A sum of squares for a compass model on a graph of seven sites and eight bonds

Each site has a spin ½ with Pauli matrices X, Y, Z, and a string is a product of these. Enclose the lowest eigenvalue E₀ of
  (a) H = −2X₁X₂ − Y₁Y₃ − 2Y₂Y₄ − 2X₃X₄ − Z₃Z₅ − X₄X₆ − 2Z₄Z₇ − 2X₅X₇
  (b) H = Z₁Z₂ + X₁X₃ + X₂X₄ + Z₃Z₄ + Y₃Y₅ + Y₄Y₆ + X₄X₇ + Z₅Z₇

Bounds are rounded outwards (lower ones down, upper ones up). Unless stated otherwise, percentages come from the rounded numbers as printed.

(a) Giving each term its own lowest eigenvalue, E₀ ≥ −13. The aim is to write the energy as a constant plus squares A†A, whose means cannot be negative. In A†A, two strings with real coefficients leave a cross term only if they commute, and a relative factor i reverses that. Take
  A₁ = 2 − 2X₁X₂ − Y₁Y₃
    A₁² = 9 − 8X₁X₂ − 4Y₁Y₃
  A₂ = 5 − 2Z₃Z₅ − 4X₅X₇ − X₃X₆
    A₂² = 46 − 20Z₃Z₅ − 40X₅X₇ − 10X₃X₆ + 8X₃X₅X₆X₇
  A₃ = X₅X₇ − X₃X₆
    A₃² = 2 − 2X₃X₅X₆X₇
  A₄ = 2Y₂ − 4Y₄ − 2iX₃Z₄ − iZ₄X₆ + 2iX₄Z₇
    A₄†A₄ = 29 − 16Y₂Y₄ − 16X₃X₄ − 8X₄X₆ − 16Z₄Z₇ + 4X₃X₆
Let W = 10A₁² + 2A₂² + 8A₃² + 5A₄†A₄, and compare it with the energy term by term:
operator | coefficient in W | in 40H
X₁X₂ | 10·(−8) = −80 | −80
Y₁Y₃ | 10·(−4) = −40 | −40
Y₂Y₄ | 5·(−16) = −80 | −80
X₃X₄ | 5·(−16) = −80 | −80
Z₃Z₅ | 2·(−20) = −40 | −40
X₄X₆ | 5·(−8) = −40 | −40
Z₄Z₇ | 5·(−16) = −80 | −80
X₅X₇ | 2·(−40) = −80 | −80
X₃X₆ | 2·(−10) + 5·4 = 0 | 0
X₃X₅X₆X₇ | 2·8 + 8·(−2) = 0 | 0
1 | 10·9 + 2·46 + 8·2 + 5·29 = 343 | 0
So 40H = W − 343. As ⟨W⟩ ≥ 0, E₀ ≥ −8.575.

For an upper bound, take these blocks side by side (unnormalized, with Z = 1 on ↑):
  4|↑↑↑⟩ + 3|↑↑↓⟩ + 4|↑↓↑⟩ + 5|↑↓↓⟩ + 5|↓↑↑⟩ + 4|↓↑↓⟩ + 3|↓↓↑⟩ + 4|↓↓↓⟩ on sites 1, 3 and 5, with ⟨X₁⟩ = ⟨X₅⟩ = 32/33, ⟨X₃⟩ = 31/33, ⟨Y₁Y₃⟩ = ⟨Z₃Z₅⟩ = 8/33
  3|↑↑↑⟩ + 2|↑↑↓⟩ + 3|↑↓↑⟩ + 4|↑↓↓⟩ + 4|↓↑↑⟩ + 3|↓↑↓⟩ + 2|↓↓↑⟩ + 3|↓↓↓⟩ on sites 2, 4 and 7, with ⟨X₂⟩ = ⟨X₇⟩ = 18/19, ⟨X₄⟩ = 17/19, ⟨Y₂Y₄⟩ = ⟨Z₄Z₇⟩ = 6/19
  |↑⟩ + |↓⟩ on site 6, with ⟨X₆⟩ = 1
A term's mean is the product of its parts' means in the blocks. This gives ⟨H⟩ = −2·(32/33)·(18/19) − 8/33 − 2·(6/19) − 2·(31/33)·(17/19) − 8/33 − 17/19 − 2·(6/19) − 2·(32/33)·(18/19) = −5015/627 ≤ −7.9984.

Hence −8.575 ≤ E₀ ≤ −7.9984, a gap of 7.2% of the trial energy's depth below the spectrum's mean (at 0). Numerically (uncertified) E₀ ≈ −8.2179, so the lower bound has 62% of the slack. Of the unrounded lower bound's slack in the ground state, in shares rounded to add up, the squares in turn hold 24%, 18%, 37%, 21%.

(b) Term by term, E₀ ≥ −8. Take
  A₁ = 4 + 3Z₁Z₂ + 2X₁X₃ − X₂X₇
    A₁² = 30 + 24Z₁Z₂ + 16X₁X₃ − 8X₂X₇ − 4X₁X₂X₃X₇
  A₂ = 10 + 2X₁X₃ + 6Y₃Y₅ + 6Z₅Z₇ − X₂X₇
    A₂² = 177 + 40X₁X₃ + 120Y₃Y₅ + 120Z₅Z₇ − 20X₂X₇ + 24X₁X₃Z₅Z₇ − 4X₁X₂X₃X₇ − 12X₂Y₃Y₅X₇
  A₃ = 4X₁X₃ + 2Y₃Y₅ − 3Z₅Z₇ + 3X₂X₇
    A₃² = 38 − 24X₁X₃Z₅Z₇ + 24X₁X₂X₃X₇ + 12X₂Y₃Y₅X₇
  A₄ = X₂ + 2X₄ + X₇ − iZ₃Y₄ + iZ₄Y₆
    A₄†A₄ = 8 + 4X₂X₄ + 2X₂X₇ + 4X₄X₇ + 4Z₃Z₄ + 4Y₄Y₆
Let W = 5A₁² + A₂² + A₃² + 30A₄†A₄:
operator | in W | in 120H
Z₁Z₂ | 5·24 = 120 | 120
X₁X₃ | 5·16 + 40 = 120 | 120
X₂X₄ | 30·4 = 120 | 120
Z₃Z₄ | 30·4 = 120 | 120
Y₃Y₅ | 120 | 120
Y₄Y₆ | 30·4 = 120 | 120
X₄X₇ | 30·4 = 120 | 120
Z₅Z₇ | 120 | 120
X₂X₇ | 5·(−8) − 20 + 30·2 = 0 | 0
X₁X₂X₃X₇ | 5·(−4) − 4 + 24 = 0 | 0
X₁X₃Z₅Z₇ | 24 − 24 = 0 | 0
X₂Y₃Y₅X₇ | −12 + 12 = 0 | 0
1 | 5·30 + 177 + 38 + 30·8 = 605 | 0
So 120H = W − 605. Thus E₀ ≥ −121/24 ≥ −5.0417.

For an upper bound, take these blocks side by side:
  3|↑↑↑⟩ + |↑↓↓⟩ − |↓↓↑⟩ on sites 1, 3 and 5, with ⟨Z₁⟩ = ⟨Z₅⟩ = 9/11, ⟨Z₃⟩ = 7/11, ⟨X₁X₃⟩ = ⟨Y₃Y₅⟩ = −6/11
  2|↑↑↓⟩ − |↑↓↑⟩ − i|↑↓↓⟩ + 2|↓↑↑⟩ + 4i|↓↑↓⟩ − i|↓↓↑⟩ − 7|↓↓↓⟩ on sites 2, 4 and 7, with ⟨Z₂⟩ = ⟨Z₇⟩ = −16/19, ⟨Y₄⟩ = 12/19, ⟨Z₄⟩ = −7/19, ⟨X₂X₄⟩ = ⟨X₄X₇⟩ = −10/19
  |↑⟩ − i|↓⟩ on site 6, with ⟨Y₆⟩ = −1
This gives ⟨H⟩ = (9/11)·(−16/19) − 6/11 − 10/19 + (7/11)·(−7/19) − 6/11 + (12/19)·(−1) − 10/19 + (9/11)·(−16/19) = −917/209 ≤ −4.3875.

Hence −5.0417 ≤ E₀ ≤ −4.3875, a gap of 15% of the trial energy's depth below the spectrum's mean (at 0). Numerically E₀ ≈ −4.7146, so the lower bound has 50% of the slack. The squares hold 18%, 19%, 37%, 26%.